Completing the square for a three-term power-law potential in four dimensions

(a) A particle in four dimensions has H = −∇² + V with V = r/4 − 6/r + 3/r² (ħ²/2m = 1). E₀ is its lowest energy. Bound E₀ from below by factorizing H, and from above by a trial state.
(b) A particle in four dimensions has H = −∇² + V with V = r/4 − 6/r + 5/r² (ħ²/2m = 1). E₀ is its lowest energy with angular momentum ℓ = 1. The rest is as in (a).
(c) A particle in four dimensions has H = −∇² + V with V = r/4 − 6/r + 9/r² (ħ²/2m = 1). E₀ is its lowest energy with angular momentum ℓ = 3. The rest is as in (a).

Bounds are rounded outwards (lower ones down, upper ones up). Gaps, and the percentages by which bounds miss, come from the rounded numbers as printed.

(a) The ground state has no node, so work among radial states. Here ∇²ψ = ψ″ + 3ψ′/r, with weight r³.

For real W(r), integrating ‖ψ′ + Wψ‖² by parts gives H = A†A + U, with A = d/dr + W and U = V + div W − W², where div W = W′ + 3W/r (it is enough to treat ψ that vanish near r = 0). As A†A ≥ 0, E₀ ≥ inf U, and a number lies under U if the difference can be written with no negative term.

With W = a, U = r/4 − a² + (3a − 6)/r + 3/r², and inf U is largest near a = 0.947. For W = 1,
  div W = 3/r and W² = 1
  U = r/4 − 1 − 3/r + 3/r²
  r²(U + 21/16) = r³/4 + 5r²/16 − 3r + 3 = (r − 3/2)²(r/4 + 5/16) + (3/4)(r − 7/4)² ≥ 0
so E₀ ≥ −21/16 = −1.3125.

With W = b + a/r, U = r/4 − b² + (−2ab + 3b − 6)/r + (−a² + 2a + 3)/r², and inf U is largest near a = −1.00 and b = 1.37. For W = 4/3 − 1/r,
  div W = 4/r − 2/r² and W² = 16/9 − 8/(3r) + 1/r²
  U = r/4 − 16/9 + 2/(3r)
  r(U + 29/30) = r²/4 − 73r/90 + 2/3 = (1/4)(r − 73/45)² + 71/8100 ≥ 0
so E₀ ≥ −29/30 > −0.9667.

Upper bound. The mean energy of any trial state is at least E₀. The state ψ = r e^(−ar) has ⟨rⁿ⁺¹⟩/⟨rⁿ⟩ = (n + 6)/(2a), and kinetic energy 2a²/5. So ⟨H⟩ = 2a²/5 + 3/(4a) − 12a/5 + 3a²/5, which has a minimum near a = 1.39, and a = 7/5 gives E₀ ≤ 98/125 + 15/28 − 84/25 + 147/125 = −121/140 < −0.8642.

A more flexible state does better. Take ψ = (1 + r/2)φ with φ = r e^(−5r/3), so that ψ′/φ = −5r/6 − 2/3 + 1/r. Averaging over the normalized φ², ⟨rⁿ⁺¹⟩/⟨rⁿ⟩ = 3(n + 6)/10, so ⟨1/r²⟩ = 5/9, ⟨1/r⟩ = 2/3, ⟨r⟩ = 9/5, ⟨r²⟩ = 189/50 and ⟨r³⟩ = 1134/125. Then
  norm = ⟨r²/4 + r + 1⟩ = 189/200 + 9/5 + 1 = 749/200
  kinetic = ⟨25r²/36 + 10r/9 − 11/9 − 4/(3r) + 1/r²⟩ = 21/8 + 2 − 11/9 − 8/9 + 5/9 = 221/72
  potential = ⟨r³/16 + r²/4 − 5r/4 − 21/4 − 3/r + 3/r²⟩ = 567/1000 + 189/200 − 9/4 − 21/4 − 2 + 5/3 = −4741/750
and E₀ ≤ (221/72 − 4741/750)/(749/200) = −4181/4815 < −0.8683.

So −0.9667 ≤ E₀ ≤ −0.8683, a gap of 5.2% of the zero-point energy (1.89). Numerically (uncertified) E₀ ≈ −0.86963. On the same scale the lower bounds −1.3125 and −0.9667 miss it by 23% and 5.1%, and the upper bounds −0.8642 and −0.8683 by 0.29% and 0.070%. In the numerical state, and for the last W, ⟨A†A⟩ makes up 8% of E₀ + 29/30 and ⟨U + 29/30⟩ the other 92%.

(b) Writing ψ = rYf(r), with Y a spherical harmonic, makes f a radial function in 6 dimensions, with ∇²f = f″ + 5f′/r and weight r⁵.

For real W(r), integrating ‖f′ + Wf‖² by parts gives H = A†A + U, with A = d/dr + W and U = V + div W − W², where div W = W′ + 5W/r (it is enough to treat f that vanish near r = 0).

With W = a, U = r/4 − a² + (5a − 6)/r + 5/r², and inf U is largest near a = 0.888. For W = 1,
  div W = 5/r and W² = 1
  U = r/4 − 1 − 1/r + 5/r²
  r²(U + 1/24) = r³/4 − 23r²/24 − r + 5 = (r − 3)²(r/4 + 13/24) + 1/8 ≥ 0
so E₀ ≥ −1/24 > −0.042.

With W = b + a/r, U = r/4 − b² + (−2ab + 5b − 6)/r + (−a² + 4a + 5)/r², and inf U is largest near a = −1.00 and b = 1.17. For W = 6/5 − 1/r,
  div W = 6/r − 4/r² and W² = 36/25 − 12/(5r) + 1/r²
  U = r/4 − 36/25 + 12/(5r)
  r(U − 84/775) = r²/4 − 48r/31 + 12/5 = (1/4)(r − 96/31)² + 12/4805 ≥ 0
so E₀ ≥ 84/775 > 0.108.

Upper bound. Take f = φ = r^(15/8) e^(−3r/2), so that f′/φ = 15/(8r) − 3/2. Averaging over the normalized φ², ⟨rⁿ⁺¹⟩/⟨rⁿ⟩ = (4n + 39)/12, so ⟨1/r²⟩ = 144/1085, ⟨1/r⟩ = 12/35 and ⟨r⟩ = 13/4. Then
  kinetic = ⟨9/4 − 45/(8r) + 225/(64r²)⟩ = 9/4 − 27/14 + 405/868 = 171/217
  potential = ⟨r/4 − 6/r + 5/r²⟩ = 13/16 − 72/35 + 144/217 = −1441/2480
and E₀ ≤ 171/217 − 1441/2480 = 3593/17360 < 0.207.

So 0.108 ≤ E₀ ≤ 0.207, a gap of 6.1% of the height above the bottom of the well (1.61). Numerically (uncertified) E₀ ≈ 0.2048. On the same scale the lower bounds −0.042 and 0.108 miss it by 15% and 6.0%, and the upper by 0.14%. In the numerical state, and for the last W, ⟨A†A⟩ makes up 9% of E₀ − 84/775 and ⟨U − 84/775⟩ the other 91%.

(c) Writing ψ = r³Yf(r), with Y a spherical harmonic, makes f a radial function in 10 dimensions, with ∇²f = f″ + 9f′/r and weight r⁹.

For real W(r), integrating ‖f′ + Wf‖² by parts gives H = A†A + U, with A = d/dr + W and U = V + div W − W², where div W = W′ + 9W/r (it is enough to treat f that vanish near r = 0).

With W = a, U = r/4 − a² + (9a − 6)/r + 9/r², and inf U is largest near a = 0.921. For W = 1,
  div W = 9/r and W² = 1
  U = r/4 − 1 + 3/r + 9/r²
  r²(U − 6/5) = r³/4 − 11r²/5 + 3r + 9 = (r − 5)²(r/4 + 19/80) + (1/16)(r − 7)² ≥ 0
so E₀ ≥ 6/5 = 1.2.

Upper bound. Take f = φ = r³ e^(−3r/2), so that f′/φ = 3/r − 3/2. Averaging over the normalized φ², ⟨rⁿ⁺¹⟩/⟨rⁿ⟩ = (n + 16)/3, so ⟨1/r²⟩ = 3/70, ⟨1/r⟩ = 1/5 and ⟨r⟩ = 16/3. Then
  kinetic = ⟨9/4 − 9/r + 9/r²⟩ = 9/4 − 9/5 + 27/70 = 117/140
  potential = ⟨r/4 − 6/r + 9/r²⟩ = 4/3 − 6/5 + 27/70 = 109/210
and E₀ ≤ 117/140 + 109/210 = 569/420 < 1.3548.

So 1.2000 ≤ E₀ ≤ 1.3548, a gap of 9.2% of the height above the bottom of the well (1.69). Numerically (uncertified) E₀ ≈ 1.35260. On the same scale the lower bound misses it by 9.0%, and the upper by 0.13%. In the numerical state, ⟨A†A⟩ makes up 23% of E₀ − 6/5 and ⟨U − 6/5⟩ the other 77%.